A Delsarte–Yudin test of the axes through a cyclic code of length 13 and dimension 4 over GF(3) as a ground state of 1/r on ℝP²⁵

N = 81 undirected axes in ℝ²⁶ act as classical particles. Two at an angle θ have the distance r = sin θ. The energy E sums 1/r over all 3240 pairs, and E₀ is its minimum. The candidate is the axes through the sequences of length 13 over GF(3) that obey the linear recurrence with characteristic polynomial z⁴ + z³ + 1, with each symbol replaced by a vertex of an equilateral triangle centred at 0 and the whole vector normalized.

Bounds are rounded outwards (lower ones down, upper ones up). Unlike other decimals, differences from a bound (also as percentages) use its printed value.

Words that differ in w places have the inner product 1 − (3/26)w. The code is linear, and listing it gives each word's partners as 26 at w = 7, 26 at w = 9, 26 at w = 10, 2 at w = 13. For axes these inner products are squared.

With t = cos²θ, a pair has f(t) = 1/(1 − t)^(1/2). The zonal polynomials of ℝP²⁵ are P₁ = (26t − 1)/25, P₂ = (280t² − 56t + 1)/225, P₃ = (2176t³ − 960t² + 90t − 1)/1305, … Decimals are calculated from unrounded values, and then rounded.
t | partners n | f | P₁ | P₂ | P₃
1/676 | 26 | 1.00074 | −1/26 | 233/57122 | −0.00066587
4/169 | 26 | 1.012049 | −1/65 | −107/142805 | 0.00047604
25/676 | 26 | 1.01902 | −1/650 | −4367/1428050 | 0.00086244
1/4 | 2 | 1.154701 | 11/50 | 1/50 | −1/290
So E/N = ½ Σ n f = 40.56822. The candidate's structure factors S_k = 1 + Σ n P_k are S₁ = 0, S₂ = 11502/10985, S₃ = 1.0106, so it's a 1-design. Any configuration's S_k are sums of squares, and for h = Σ c_k P_k,
2E/N = 81c₀ − h(1) + Σ n (f − h) + Σ_(k≥1) c_k S_k.
A bound needs h ≤ f and c₁, c₂, … ≥ 0.

Interpolating f at its own 1/676, 1/676, 4/169, 4/169, 25/676, 25/676, 1/4, 1/4 gives Newton coefficients 1.00074, 0.5011115, 0.3834989, 0.326716, 0.29611, 0.2762713, 0.3306867, 0.403206, and h = 1.021046 + 0.5717646 P₁ + 0.471369 P₂ + 0.4208834 P₃ + 0.3666525 P₄ + 0.2707196 P₅ + 0.1376588 P₆ + 0.03371782 P₇. It proves E₀/N ≥ 39.7054, and misses the candidate by (c₂S₂ + c₃S₃ + c₄S₄ + c₅S₅ + c₆S₆ + c₇S₇)/2 ≈ 0.863.

With S₁ = 0 the 80 partners have the mean t = 11/416, so Jensen's inequality suggests a tangent nearby. At t = 1/30, f = 1.017095 and f′ = 0.5260838, so the tangent is h = 1.019793 + 0.5058498 P₁. The slack f − h = (t − 1/30)² f⁽²⁾(ξ)/2 is nonnegative, like every derivative of f. Hence E₀/N ≥ (81c₀ − h(1))/2 ≈ (81 × 1.019793 − 1.525643)/2, and
40.5387 ≤ E₀/N ≤ 40.5683.

These bounds differ by 0.0296, which is 11% of the 0.274 saved over random positions. Of the slack, 17.8% comes from t = 1/676, 1.7% from t = 4/169, 0.2% from t = 25/676 and 80.3% from t = 1/4. The candidate is not a ground state: numerical descent reaches a verified E/N ≤ 40.5412, which is below the candidate's E/N by 0.0270, or 91% of the gap. So 40.5387 ≤ E₀/N ≤ 40.5412.